Ranking 3 shapes of H₄³⁺

Shape I: Sites 1–4 are fixed at (0,0,0), (0,2,2), (1,1,1) and (2,0,2), in units of 1.6/√3.
Shape II: Sites 1–4 are fixed in the xy plane at (0,1), (1,0), (1,2) and (2,1), with x in units of 0.8 and y in units of 0.8√3.
Shape III: Sites 1–4 are fixed at (0,0,1), (1,1,0), (2,2,1) and (3,3,0), in units of 1.6/√3.
Each site holds a proton. An electron in ℝ³ has H = −½Δ − Σ Zᵢ/rᵢ in atomic units, Zᵢ being the 4 charges and rᵢ its distances to them. How do I, II and III rank by the ground energy E, and by E + U with the nuclear repulsion U?

Bounds are rounded outwards (lower ones down, upper ones up). Differences and the percentage come from the printed bounds.

First, each one's point group, its repulsion, and the upper bound from an atomic orbital exp(−Zᵢrᵢ) on the best site:
I (C₃v): U = 3/1.6 + 3/√(20.48/3) is in [3.0231, 3.0232]. Site 3 feels the potential 3/1.6 ≈ 1.88, and gives E ≤ −2.17.
II (D₂h): U = 5/1.6 + 1/√7.68 is in [3.4858, 3.4859]. Site 1 feels the potential 3/1.6 ≈ 1.88, and gives E ≤ −2.17.
III (C₂h): U = 3/1.6 + 2/√(20.48/3) + 1/√(48.64/3) is in [2.8888, 2.8889]. Site 2 feels the potential 2/1.6 + 1/2.61 ≈ 1.63, and gives E ≤ −1.99.

By Lieb's monotonicity theorem, E can't fall if none of the 6 distances shrinks.
E(II) ≤ E(III): sending II's sites 1–4 to III's 2, 1, 4, 3 stretches R₁₃ from 1.6 to 2.61, R₂₃ from 2.77 to 4.03 and R₂₄ from 1.6 to 2.61.

Write E = −k²/2. Relative to −½Δ + k²/2, each k/rᵢ has the eigenvalue 1/n on the nth shell of Sturmians (hydrogen orbitals with exponent k) about its site. Raising these to 1/(N+1) past shell N can only strengthen the attraction, and dropping them only weaken it, so finite matrices enclose E (Birman–Schwinger). The table has these enclosures, and how many of the 3 pairs they order.
N | I | II | III | by E | by E+U | time
2 | [−2.53, −1.81] | [−2.71, −2.09] | [−2.48, −1.69] | 0 | 0 | 20 ms
4 | [−2.376, −2.322] | [−2.595, −2.546] | [−2.271, −2.171] | 3 | 2 | 20 ms
6 | [−2.364, −2.346] | [−2.584, −2.567] | [−2.252, −2.226] | 3 | 2 | 30 ms
8 | [−2.3598, −2.3511] | [−2.5804, −2.5728] | [−2.248, −2.236] | 3 | 3 | 80 ms
12 | [−2.3576, −2.3545] | [−2.5786, −2.5760] | [−2.2447, −2.2408] | 3 | 3 | 0.4 s

With the best bounds above, the differences in E are I − II in [0.2184, 0.2241] and III − I in [0.1098, 0.1168]. So II < I < III. The widest enclosure is 1.2% of the least difference between II and III, 0.3313. The differences in E + U are I − III in [0.0174, 0.0246] and II − I in [0.2385, 0.2444]. So III < I < II.